Is there a gap in a qutrit chain with the moves 011 ↔ 110 and 121 ↔ 211?

Each site of an infinite chain has the states |0⟩, |1⟩, |2⟩, and H = Σhᵢ, where hᵢ acts on 3 consecutive sites as P₁ + P₂ + 2P₃, with orthogonal projectors on
P₁: 3|011⟩ + |110⟩
P₂: |121⟩ − 2|211⟩
P₃: |220⟩
Bound Δ, the infimum of the positive spectrum over all finite defects and domain walls between zero-energy states.

All bounds are rounded outwards (lower ones down, upper ones up). The percentage width comes from the printed bounds.

The moves conserve the counts N(1) and N(2). Up to period 3, the repeating patterns on which no term acts are 0, 1, 2, 01, 02, 001, 002, 012, 021 and 122.

Upper bounds. H maps a finite defect in such patterns only to other shapes and positions of it, and any positive level among these is at least Δ (z is the Bloch phase per step, tried at ±1). A search of hundreds of defects for low levels gave these examples:
- …111 2 111… only hops, in steps of 1. On it 5H = 5 − 2z − 2z⁻¹. At z = 1 this is 1/5.
- …222 011 222…, …222 110 222… and …222 1210 222… form a closed class, which stays in place. On it 10H = [[29,3,0], [3,9,−4], [0,−4,2]]. Here the lowest level is at most 0.01304, a root of 25x³ − 100x² + 78x − 1.
- …222 1011 222… belongs to a closed class of 8 shapes, which stays in place. Here the lowest level is at most 0.01017.
- …111 21210 222… reaches more than 1000 shapes. Keeping 3, 10, 40, 200, 1000 of them, always adding the narrowest neighbour (widths up to 5, 7, 9, 15, 24), and minimizing ⟨H²⟩/⟨H⟩, which ignores zero modes, gives Δ ≤ 0.796, 0.223, 0.0340, 0.00945, 0.00944.

On 4 sites, h₁+h₂ splits the strings on which it acts into connected classes:
0011 0110 1100: [[9,3,0], [3,10,3], [0,3,1]]/10, eigenvalues 0, 7/10, 13/10
0111 1101 (and 5 more with this spectrum): [[9,3], [3,1]]/10, eigenvalues 0, 1
0220 (and 5 more with this spectrum): 2
1121 1211 2111: [[1,−2,0], [−2,5,−2], [0,−2,4]]/5, eigenvalues 0, 3/5, 7/5
1210 2011 2110: [[2,0,−4], [0,9,3], [−4,3,9]]/10, characteristic polynomial x(25x² − 50x + 23), eigenvalues 0, (5 − √2)/5, (5 + √2)/5

On 5 sites, h₁+h₂+h₃ has these lowest classes:
00011 00110 01100 11000: [[9,3,0,0], [3,10,3,0], [0,3,10,3], [0,0,3,1]]/10, characteristic polynomial x(x − 1)(50x² − 100x + 41), eigenvalues 0, (10 − 3√2)/10, 1, (10 + 3√2)/10
01121 01211 02111 11021: [[11,−4,0,3], [−4,10,−4,0], [0,−4,8,0], [3,0,0,1]]/10, characteristic polynomial x(x − 1)(50x² − 100x + 33), eigenvalues 0, (10 − √34)/10, 1, (10 + √34)/10
11121 11211 12111 21111: [[1,−2,0,0], [−2,5,−2,0], [0,−2,5,−2], [0,0,−2,4]]/5, characteristic polynomial x(x − 1)(25x² − 50x + 17), eigenvalues 0, (5 − 2√2)/5, 1, (5 + 2√2)/5
11210 12011 12110 21011 21110: [[2,0,−4,0,0], [0,9,3,0,0], [−4,3,11,0,−4], [0,0,0,9,3], [0,0,−4,3,9]]/10, characteristic polynomial x(1250x⁴ − 5000x³ + 7075x² − 4190x + 873), eigenvalues 0, 0.499, 0.789, 1.10, 1.61
12121 12211 21121 21211 22111: [[2,−2,−2,0,0], [−2,4,0,0,0], [−2,0,5,−2,0], [0,0,−2,5,−2], [0,0,0,−2,4]]/5, characteristic polynomial x(625x⁴ − 2500x³ + 3525x² − 2050x + 404), eigenvalues 0, 0.416, 0.863, 1.14, 1.58
21210 22011 22110: [[2,0,−4], [0,29,3], [−4,3,9]]/10, characteristic polynomial 25x³ − 100x² + 78x − 1, eigenvalues 0.0130, 1.04, 2.95

Lower bounds. Let εₘ be the least nonzero level of m consecutive terms with open ends. Terms more than 2 apart commute, so their products are ≥ 0, and ‖h‖ ≤ 2. Squaring the block and adding its translates, as Knabe did, then gives Δ ≥ (mεₘ − 2² × 2)/(m − 2), which no length below makes positive. More flexibly, a semidefinite program makes Σᵢⱼhᵢhⱼ/(m − |i − j|) − γΣhᵢ/m + Y⊗1 − 1⊗Y ≥ 0 on the block, where Y acts on the excited states of m − 1 terms, within each class of strings that they connect. Over all translates Y cancels and only distant products are missing, so H² ≥ γH and Δ ≥ γ.
m | largest matrix | εₘ ≥ | in the class of | unknowns in Y | γ | seconds
3 | 5 | 0.0130 | 21210 | 21 | fails (≈ −0.18) | 0.07
4 | 9 | 0.0101 | 121210 | 117 | fails (≈ −0.16) | 0.1
5 | 16 | 0.00961 | 1121210 | 575 | 0.00489 | 3
6 | 28 | 0.00948 | 11121210 | 2673 | 0.00683 | 22

What mattered at m = 5. Each version of that inequality is limited by a worst block state (uncertified), whose products at distance 0, 1, … add up to about the best γ, in units of its energy. With Y = 0 it has ≈0, <1, 38, 2, 60% of its energy on successive terms, whereas Y forces equal shares.
version | % of its energy in the leading parts of h | products by distance | γ
Y = 0 | P₁: 60, P₃: 37, P₂: 3 | 1.374, −0.086, −2.123, ≈0, ≈0 | none
no products beyond distance 2 | P₁: 61, P₃: 28, P₂: 11 | 1.279, −0.115, −1.262 | none
full | P₁: 64, P₃: 26, P₂: 10 | 1.2633, −0.1194, −1.1894, 0.0009, 0.0495 | 0.00489

So 0.00683 ≤ Δ ≤ 0.00944, a width of 28% of the upper bound.